Electrons at fillings 2/11, 1/3 and 3/7 of the n = 2 Landau level, with Rytova–Keldysh screening

Spin-polarized electrons on the infinite plane are confined to the n = 2 Landau level, with ν particles per flux quantum. Lengths are in magnetic lengths ℓ, and energies in e²/ℓ. The sheet is polarizable, with screening length 1.5. The pair potential is v(r) = ∫₀^∞ exp(−z) dz/√(r² + 2.25z²), with transform v̂(k) = 2π/(k(1 + 1.5k)). The level's form factor is F = 1 − x + (1/8)x², with x = k². We bound ε, the least interaction energy per particle less the uniform mean field, in this projected model.

Bounds are rounded outwards: lower ones and their terms down, and upper ones (the trial states' energies) up. Gaps and percentages come from the printed numbers.

The guiding centres Rⱼ have a structure factor s = ⟨|Σⱼ exp(ik·Rⱼ)|²⟩/N ≥ 0, averaged over angles and without the mean density's peak. Write x = k² and [f] = ∫s f exp(−x/2) dx. A particle has on average aₘ = 2ν − 2(−1)ᵐ + [Lₘ] ≥ 0 partners of relative angular momentum m, with Laguerre's Lₘ(x). The statistics make aₘ = 0 for even m. With U = (1 − x + (1/8)x²)² v̂/(4π), ε = ε₀ + [U]/2, where ε₀ = −½∫U exp(−x/2) dx = −0.21323, rounded down. Since s ≥ 0, any W ≤ U has [W] ≤ [U]. A certificate is a W whose moment the constraints bound from below. Interval arithmetic proves each inequality for all x > 0.

Those are the pair constraints. For three-fermion operators O, ⟨O†O + OO†⟩ ≥ 0 gives matrix conditions on the same unknowns. T2 is for a pair with odd m and a hole with angular momentum j about it, up to some m + j. Its diagonal is aₘ/4 + [ψ] ≥ 1, where ψ = 2(i!/(i + l)!) xˡ Lᵢ⁽ˡ⁾(x)² exp(−x/2), i = min(m, j) and l = |m − j|. T1 is for three particles, up to some total angular momentum, and starts with 3a₁ + a₃ ≥ 16 − 16/(3ν).

ν = 2/11.
W = 0.0243L₀ + 0.011L₂ + 0.0091L₃ + 0.0163L₄ + 0.0069L₅ + 0.0025L₆ + 0.0007L₇ = 0.0708 − 0.1689x + 0.2573x²/2 − 0.2178x³/6 + 0.1128x⁴/24 − 0.0366x⁵/120 + 0.0074x⁶/720 − 0.0007x⁷/5040 ≤ U

x | 0.5 | 1.3 | 2 | 4.6 | 7 | 10.5 | 15
U | 0.09684 | 0.00127 | 0.02832 | 0.05042 | 0.00059 | 0.4826 | 3.783
W | 0.01426 | 0.00124 | 0.02328 | 0.05034 | −0.00520 | 0.4803 | 3.639

So [W] = 0.0748 − 0.1416ν + 0.0091a₃ + 0.0069a₅ + 0.0007a₇, and ε ≥ −0.21323 + 0.02452 = −0.18871.

ν = 1/3. Use T2 for m = 1 and j = 1, with ψ = 2(1 − x)² exp(−x/2). The optimum with pair constraints alone violates it, with a₁/4 + [ψ] = 0.902.
W = 0.0086L₀ + 0.005015L₁ + 0.00435L₂ + 0.00898L₄ + 0.00228L₅ + 0.02006ψ = 0.029225 − 0.061035x + 0.08103x²/2 − 0.05872x³/6 + 0.02038x⁴/24 − 0.00228x⁵/120 + 0.02006ψ ≤ U

x | 0.5 | 1.2 | 2 | 4 | 5.7 | 10 | 14.1
U | 0.09684 | 0.00007 | 0.02832 | 0.06250 | 0.01865 | 0.3372 | 2.772
W | 0.01548 | 0.00001 | 0.01866 | 0.05378 | 0.01856 | 0.2973 | 2.770

So [W] = 0.04933 − 0.05845ν + 0.00228a₅ + 0.02006(a₁/4 + [ψ] − 1), and ε ≥ −0.21323 + 0.01492 = −0.19831.

ν = 3/7. Use T2 for m = 1 and j = 1, with ψ = 2(1 − x)² exp(−x/2). The optimum with pair constraints alone violates it, with a₁/4 + [ψ] = 0.753.
W = 0.0084L₀ + 0.005025L₁ + 0.0042L₂ + 0.0089L₄ + 0.0021L₅ + 0.0201ψ = 0.028625 − 0.059525x + 0.0786x²/2 − 0.0566x³/6 + 0.0194x⁴/24 − 0.0021x⁵/120 + 0.0201ψ ≤ U

x | 0.5 | 1.2 | 2 | 4 | 5.7 | 10 | 14.9
U | 0.09684 | 0.00007 | 0.02832 | 0.06250 | 0.01865 | 0.3372 | 3.660
W | 0.01539 | 1×10⁻⁶ | 0.01847 | 0.05357 | 0.01855 | 0.2853 | 3.656

So [W] = 0.04885 − 0.05725ν + 0.0021a₅ + 0.0201(a₁/4 + [ψ] − 1), and ε ≥ −0.21323 + 0.01215 = −0.20108.

Upper bounds come from Hartree–Fock states. Uniform occupation gives νε₀, and each density wave adds its direct energy less its exchange.

State | ν = 2/11 | ν = 1/3 | ν = 3/7
uniform occupation | −0.0387 | −0.0710 | −0.0913
stripes | −0.1584 (period 6.4) | −0.1771 (period 6.2) | −0.1842 (period 6.2)
triangular Wigner crystal | −0.1760 | −0.1741 | −0.1780
triangular crystal of 2-particle bubbles | −0.1643 | −0.1841 | −0.1846
triangular crystal of 3-particle bubbles | −0.1294 | −0.1803 | −0.1873
triangular crystal of 4-particle bubbles | – | −0.1665 | −0.1828

Optimized lower bounds follow, first from the pair constraints up to a given m, and last with one group of them left out.

Constraints | ν = 2/11 | ν = 1/3 | ν = 3/7 | Time
s ≥ 0 alone | −0.2133 | −0.2133 | −0.2133 | –
m ≤ 1 | −0.2133 | −0.2133 | −0.2133 | 0.1 s
m ≤ 3 | −0.2133 | −0.2133 | −0.2133 | 0.1 s
m ≤ 5 | −0.1923 | −0.1997 | −0.2029 | 0.08 s
m ≤ 7 | −0.1886 | −0.1987 | −0.2029 | 0.1 s
m ≤ 11 | −0.1883 | −0.1985 | −0.2028 | 0.2 s
m ≤ 15 | −0.1882 | −0.1984 | −0.2028 | 0.1 s
m ≤ 19 | −0.1881 | −0.1984 | −0.2028 | 0.2 s
pairs and T1 to 15 | −0.1881 | −0.1984 | −0.1997 | 0.2 s
pairs and T2 to 4 | −0.1881 | −0.1974 | −0.2005 | 0.2 s
pairs and T2 to 10 | −0.1881 | −0.1961 | −0.1989 | 0.5 s
pairs and T1 to 15 and T2 to 16 | −0.1875 | −0.1951 | −0.1977 | 1.3 s
m ≤ 19 without the statistics' zeros | −0.1882 | −0.1986 | −0.2028 | –
m ≤ 19 without aₘ ≥ 0 | −0.1989 | −0.2015 | −0.2032 | –

With gaps relative to the best trial state's gain over uniform occupation:
At ν = 2/11, −0.1875 ≤ ε ≤ −0.1760 (8.4%); T1 and T2 close 5.0% of the gap that pairs leave.
At ν = 1/3, −0.1951 ≤ ε ≤ −0.1841 (9.7%); T1 and T2 close 23% of the gap that pairs leave.
At ν = 3/7, −0.1977 ≤ ε ≤ −0.1873 (11%); T1 and T2 close 33% of the gap that pairs leave.

The first amplitudes at the relaxations' optima are uncertified, and 0 means under 0.0005.

m | 1 | 3 | 5 | 7
pseudopotential Vₘ | 0.298 | 0.258 | 0.220 | 0.186
ν = 2/11: aₘ with pair constraints | 0 | 0 | 0 | 0
with T1 and T2 | 0.04 | 0 | 0 | 0.39
in the best trial state | 0.01 | 0.09 | 0.46 | 1.09
ν = 1/3: aₘ with pair constraints | 1.29 | 0 | 0 | 1.39
with T1 and T2 | 1.20 | 0.16 | 0.30 | 2.24
in the best trial state | 1.04 | 0.38 | 1.08 | 1.63
ν = 3/7: aₘ with pair constraints | 1.91 | 0.14 | 0 | 4.99
with T1 and T2 | 1.60 | 0.71 | 0.83 | 2.49
in the best trial state | 1.57 | 1.04 | 1.22 | 1.71